Casimir bounds for Ni₆Fe₄ as a supertetrahedron

Sites 1…5, 10 are Ni²⁺ (s = 1); sites 6, 7, 8, 9 are Fe³⁺ (s = 5/2). H = Σ J Sᵢ·Sⱼ over 24 bonds (model values, cm⁻¹):
J = 60 on 6–7, 6–8, 7–9, 8–9
J = 20 on 5–6, 5–7, 5–8, 5–9, 6–10, 7–10, 8–10, 9–10
J = 10 on 1–6, 1–7, 2–8, 2–9, 3–6, 3–8, 4–7, 4–9
J = −8 on 1–5, 2–5, 3–10, 4–10
Bound E₀, the lowest of its 944,784 energies, by splitting H into solvable pieces.

Bounds are rounded outwards (lower ones down, upper ones up). Gaps, the slack and its shares come from the printed numbers.

If H is a sum of pieces, E₀ is at least the sum of their lowest eigenvalues. S(A) sums the spins on the sites A, so S(A)² = Σ s(s+1) + 2Σ Sᵢ·Sⱼ. Two such spins of sizes a and b, coupled to c (written a ⊗ b → c), have S(A)·S(B) = [c(c+1) − a(a+1) − b(b+1)]/2. Images are under the 8 symmetries generated by (3 4)(6 7)(8 9), (1 2)(6 8)(7 9) and (1 3)(2 4)(5 10)(7 8).

Minimizing each bond, E₀ ≥ −4×8×1×1 − 8×10×1×(5/2 + 1) − 8×20×1×(5/2 + 1) − 4×60×(5/2)×(5/2 + 1) = −2972. That would need S₆·S(1,3,5,7,8,10) = −4×3.5 − 2×8.75 = −31.5, below its minimum −25.

A star is a site with some of its neighbours. A linear program shares the couplings among stars:
  10 S₆·S(1,5,7,8,10) ≥ −10×(5/2)×(8 + 1) = −225 [8 images]
  10 S₆·S(7,8) ≥ −10×(5/2)×(5 + 1) = −150; likewise S₇·S(6,9), S₈·S(6,9) and S₉·S(7,8)
  −8 S₁·S₅ ≥ −8×1×1 = −8; likewise S₂·S₅, S₃·S₁₀ and S₄·S₁₀
Pairs in several pieces get their full J: 2×10 = 20 on 5–6; 6×10 = 60 on 6–7 (and pairs equivalent by symmetry). So E₀ ≥ −8×225 − 4×150 − 4×8 = −2432. No weights do better: ⟨Sᵢ·Sⱼ⟩ = 1 on 1–5, 2–5, 3–10, 4–10; −2.5 on 1–6, 1–7, 2–8, 2–9, 3–6, 3–8, 4–7, 4–9, 5–6, 5–7, 5–8, 5–9, 6–10, 7–10, 8–10, 9–10; −7.5 on 6–7, 6–8, 7–9, 8–9 obeys all such inequalities at this energy. But it makes S(1,5,6,7)² = 21.5 + 2×(1 − 4×2.5 − 7.5) = −11.5, below its minimum 0.

Adding triangles and tetrahedra:
  5 S(1,5,6,7)² ≥ 0; likewise S(2,5,8,9)², S(3,6,8,10)² and S(4,7,9,10)²
  5 S(5,6,7)² ≥ 0; likewise S(5,8,9)², S(6,8,10)² and S(7,9,10)²
  20 S₆·S(7,8) ≥ −20×(5/2)×(5 + 1) = −300; likewise S₇·S(6,9), S₈·S(6,9) and S₉·S(7,8)
  −18 S₁·S₅ ≥ −18×1×1 = −18; likewise S₂·S₅, S₃·S₁₀ and S₄·S₁₀
Pairs in several pieces get their full J: 10 − 18 = −8 on 1–5; 2×10 = 20 on 5–6; 2×20 + 2×10 = 60 on 6–7 (and pairs equivalent by symmetry). Subtract the squares' s(s+1) terms, 60×2 + 80×8.75 = 820. So E₀ ≥ −4×300 − 4×18 − 820 = −2092. Bicliques such as S(5,10)·S(6,7,8,9) gain nothing.

S(A)², S(B)² and S(A)·S(B) commute, so mixed pieces are solvable too, bonded or not:
  −1.8 S₁·S(2,5,8,9,10) + 0.4 S(2,5,8,9,10)² is least at 1 ⊗ 2 → 3: −1.8×2 + 0.4×6 = −1.2 [4 images]
  −1.2 S₁·S(3,4,5,8,9) + 0.2 S(3,4,5,8,9)² is least at 1 ⊗ 3 → 4: −1.2×3 + 0.2×12 = −1.2 [4 images]
  18 S(5,10)·S(6,7,8,9) − S(5,10)² + 23.2 S(6,7,8,9)² is least at 2 ⊗ 1 → 1: 18×(−3) − 6 + 23.2×2 = −13.6
  6.2 S₆·S(1,3,7,8) + 1.3 S(1,3,7,8)² is least at 5/2 ⊗ 5 → 5/2: 6.2×(−15) + 1.3×30 = −54 [4 images]
  −0.6 S₅·S(1,2,10) + 0.1 S(1,2,10)² is least at 1 ⊗ 3 → 4: −0.6×3 + 0.1×12 = −0.6 [2 images]
  −5.2 S₅·S(1,2) + 1.3 S(1,2)² is least at 1 ⊗ 2 → 3: −5.2×2 + 1.3×6 = −2.6 [2 images]
  −0.2 S₁·S₃ ≥ −0.2×1×1 = −0.2; likewise S₁·S₄, S₂·S₃ and S₂·S₄
  −51.6 S₆·S₉ ≥ −51.6×(5/2)×(5/2) = −322.5; likewise S₇·S₈
Pairs in several pieces get their full J: 2.6 + 2×0.4 + 0.2 − 2×1.8 = 0 on 1–2; 2.6 − 0.2 − 2×1.2 = 0 on 1–3; 0.8 − 0.6 − 1.2 − 1.8 − 5.2 = −8 on 1–5; 6.2 + 2.6 + 0.8 + 0.4 = 10 on 1–6; 2.6 + 0.4 − 1.2 − 1.8 = 0 on 1–8; 0.8 + 2×0.4 + 0.2 − 1.8 = 0 on 1–10; 18 + 2×0.8 + 0.4 = 20 on 5–6; 4×0.8 − 2×0.6 − 2 = 0 on 5–10; 46.4 + 2×6.2 + 0.8 + 0.4 = 60 on 6–7; 46.4 + 2×2.6 − 51.6 = 0 on 6–9 (and pairs equivalent by symmetry). Subtract the squares' s(s+1) terms, 21.4×2 + 108×8.75 = 987.8. So E₀ ≥ −4×1.2 − 4×1.2 − 13.6 − 4×54 − 2×0.6 − 2×2.6 − 4×0.2 − 2×322.5 − 987.8 = −1879.2.

Any state's mean energy bounds E₀ from above. A collinear state with 7, 8 down frustrates 1–6, 2–9, 3–6, 4–9, 5–6, 5–9, 6–10, 9–10 and gives −4×375 − 4×50 − 4×25 − 4×8 + 4×25 + 4×50 = −1532. In a coupled state Sᵢ acts as gᵢS(A) (projection theorem), with g = 1 at first. Joining A to B adds the energy K times the product S(A)·S(B), where K = Σ J gᵢgⱼ over the bonds between them:
  Align S(1…5,10) to 6: g = 1/6, inner bonds −4×8×1 = −32.
  Align S(6,9) to 5: g = 1/2.
  Align S(7,8) to 5: g = 1/2.
  S(6,9) with S(7,8), 5 ⊗ 5 → 1: product (2 − 30 − 30)/2 = −29, K = 4×60×(1/2)×(1/2) = 60, energy −1740; g scales by 1/2 and 1/2.
  S(1…5,10) with S(6,7,8,9), 6 ⊗ 1 → 5: product (30 − 42 − 2)/2 = −7, K = 8×10×(1/6)×(1/4) + 8×20×(1/6)×(1/4) = 10, energy −70.
So E₀ ≤ −32 − 1740 − 70 = −1842, with S = 5.

method | certified E₀ | relative gap to −1846.4
24 bonds | ≥ −2972.0 | 61%
+ 358 stars | ≥ −2432.0 | 32%
+ 24 triangles and tetrahedra | ≥ −2092.0 | 13%
+ 66 bicliques | ≥ −2092.0 | 13%
23 pieces as above | ≥ −1879.2 | 1.8%
best mixed pieces found (0.4 s) | ≥ −1874.8 | 1.5%
SDP, ⟨O†O⟩ ≥ 0 for O linear in the spins (10 moments, <0.1 s) | ≥ −2224.1 | 20%
SDP, O quadratic (169 moments, 0.2 s) | ≥ −1851.5 | 0.28%
collinear | ≤ −1532.0 | 17%
coupled | ≤ −1842.0 | 0.24%
matrix-product state (80 multiplets kept, S = 5, 2 s) | ≤ −1846.4 | 0

Uncertified ⟨Sᵢ·Sⱼ⟩, averaged over images, in the matrix-product state (coupled state in brackets): 0.97 (1.00) on 1–5, −0.27 (−0.29) on 1–6, −0.34 (−0.29) on 5–6, −7.25 (−7.25) on 6–7. The last split's slack, −1846.4 + 1879.2 = 32.8, divides among its pieces by how far their means in that state (from unrounded correlations) exceed their minima:
piece | mean | minimum | share with images
6.2 S₆·S(1,3,7,8) + 1.3 S(1,3,7,8)² | −49.1 | −54 | 60%
18 S(5,10)·S(6,7,8,9) − S(5,10)² + 23.2 S(6,7,8,9)² | −8.5 | −13.6 | 16%
−1.8 S₁·S(2,5,8,9,10) + 0.4 S(2,5,8,9,10)² | −0.03 | −1.2 | 14%
−1.2 S₁·S(3,4,5,8,9) + 0.2 S(3,4,5,8,9)² | −0.71 | −1.2 | 6%
−5.2 S₅·S(1,2) + 1.3 S(1,2)² | −2.27 | −2.6 | 2%
−51.6 S₆·S₉ | −322.18 | −322.5 | 2%
−0.6 S₅·S(1,2,10) + 0.1 S(1,2,10)² | −0.57 | −0.6 | <0.5%
−0.2 S₁·S₃ | −0.1997 | −0.2 | <0.5%